Rydberg blockade on a 16-site patch of the Lieb lattice, at detuning Δ = 0.5

16 atoms sit on a square grid of spacing 1 (dots are empty):
  1  2  .  3  4
  .  5  .  6  .
  .  7  8  9  .
  . 10  . 11  .
 12 13 14 15 16
A radius of 1.6 blockades 26 pairs. No such pair may be doubly excited. In units of half the Rabi frequency, H = −Σ σˣᵢ − Δk on the allowed configurations, where k counts excited atoms and Δ = 0.5. Bound the lowest energy E₀.

Bounds, including those on Hψ/ψ, ⟨k⟩ and the cliques' levels, are rounded outwards (lower ones down, upper ones up). Widths come from the printed bounds.

Keeping the blockade only inside the cliques {1,2,5}, {3,4,6}, {7,8}, {9}, {10,13,14}, {11,15,16}, {12} enlarges the space, which can only lower the energy. Each clique is then a superatom whose drive grows as √size, with lowest level −(0.5 + √(0.25 + 4×3))/2 = −2, −(0.5 + √(0.25 + 4×2))/2 > −1.687 and −(0.5 + √(0.25 + 4×1))/2 > −1.281, so E₀ ≥ −4×2 − 1.687 − 2×1.281 = −12.249.

Off-diagonal elements are ≤ 0, so E₀ ≥ min Hψ/ψ for any ψ > 0 (Barta). The N(k) configurations with k excitations leave at most F(k) atoms free to be excited. Take ψ = 0.78ᵏ. Then Hψ/ψ (last column) is lowest for an excited set that leaves the most free:
k | N | such a set | its free atoms | F | −k/0.78 − 0.5k − 0.78F ≥
0 | 1 | {} | {1…16} | 16 | −12.48
1 | 16 | {1} | {3,4,6…16} | 13 | −11.93
2 | 94 | {1,3} | {7…16} | 10 | −11.37
3 | 257 | {12,14,16} | {1…9} | 9 | −12.37
4 | 334 | {1,12,14,16} | {3,4,6,7,8,9} | 6 | −11.81
5 | 188 | {1,7,12,14,16} | {3,4,6,9} | 4 | −12.04
6 | 44 | {1,7,9,12,14,16} | {3,4} | 2 | −12.26
7 | 4 | {1,3,7,9,12,14,16} | {} | 0 | −12.48
So this ψ gives E₀ ≥ −12.48. From above, ψ = 0.7ᵏ weights the rows by N×0.49ᵏ ≈ 1, 7.84, 22.6, 30.2, 19.3, 5.31, 0.609, 0.0271. The unrounded weights give ⟨k⟩ ≥ 2.891, so E₀ ≤ −(0.5 + 2/0.7)⟨k⟩ ≤ −9.70.

Now let ψ be any function of k. Barta gives E₀ ≥ −12 if every ratio r(k) = ψ(k+1)/ψ(k) has F(k)r(k) ≤ 12 − 0.5k − k/r(k−1). Rounding each down:
  r(0) = 12/16 → 0.75
  r(1) = (12 − 0.5 − 1/0.75)/13 → 0.782
  r(2) = (12 − 1 − 2/0.782)/10 → 0.8442
  r(3) = (12 − 1.5 − 3/0.8442)/9 → 0.7718
  r(4) = (12 − 2 − 4/0.7718)/6 → 0.8028
  r(5) = (12 − 2.5 − 5/0.8028)/4 → 0.8179
  r(6) = (12 − 3 − 6/0.8179)/2 → 0.832
and finally 12 − 3.5 − 7/0.832 ≈ 0.087 ≥ 0. This is a tridiagonal eigenproblem with squared off-diagonals (k+1)F(k) = 16, 26, 30, 36, 30, 24, 14. Rayleigh's upper bound replaces F(k) by its mean (k+1)N(k+1)/N(k), giving 16, 2²×94/16 ≈ 23.5, 3²×257/94 ≈ 24.6, 4²×334/257 ≈ 20.8, 5²×188/334 ≈ 14.1, 6²×44/188 ≈ 8.43, 7²×4/44 ≈ 4.45.

Or each excited atom brings its own factor:
atoms | neighbours | factor | true occupation ≈
1, 2, 3, 4 | 1: {2,5} | 0.77 | 0.27
12, 16 | 12: {10,13} | 0.95 | 0.48
7, 9 | 7: {5,8,10} | 1.02 | 0.47
13, 15 | 13: {10,12,14} | 0.55 | 0.08
5, 6 | 5: {1,2,7,8} | 0.43 | 0.03
14 | 14: {10,11,13,15} | 0.95 | 0.39
10, 11 | 10: {7,8,12,13,14} | 0.43 | 0.01
8 | 8: {5,6,7,9,10,11} | 0.41 | 0.04
Of the 938 configurations, none is worse than the first of these three:
  {5,6,10,11} excited, none free: −2 − 4/0.43 ≥ −11.303
  {1,6,7,11,13} excited, none free: −2.5 − 1/0.77 − 2/0.43 − 1/1.02 − 1/0.55 ≥ −11.249
  {1,3,7,9,12,14,16} excited, none free: −3.5 − 2/0.77 − 2/1.02 − 3/0.95 ≥ −11.217
So E₀ ≥ −11.303, against −12.48 with one factor.

Barta's and Rayleigh's bounds, each optimized separately, with parameters counted after symmetry and widths relative to the 6.7639 that driving provably gains below −3.5:
  ψ(k), from the two tridiagonal eigenvalues (7 parameters): [−11.9980, −9.7455], 33%
  a factor per excited atom (8 parameters): [−11.2119, −10.2389], 14%
  × a function of k (14 parameters): [−10.8613, −10.2448], 9.1%
  × a factor per free atom (20 parameters): [−10.3614, −10.2626], 1.5%
  × pair factors at distance 2 in the blockade graph (34 parameters, 0.2 s): [−10.3201, −10.2629], 0.85%
  eigenvector (all 938 configurations): [−10.2640, −10.2639]

Elsewhere ψ(k) gives [−3.46, −3.30] at Δ = −4, [−10.14, −8.38] at Δ = 0, [−19.18, −16.24] at Δ = 2 and [−140.70, −140.22] at Δ = 20. For large Δ the ends approach −7Δ − 14/Δ and −7Δ − 4.45/Δ.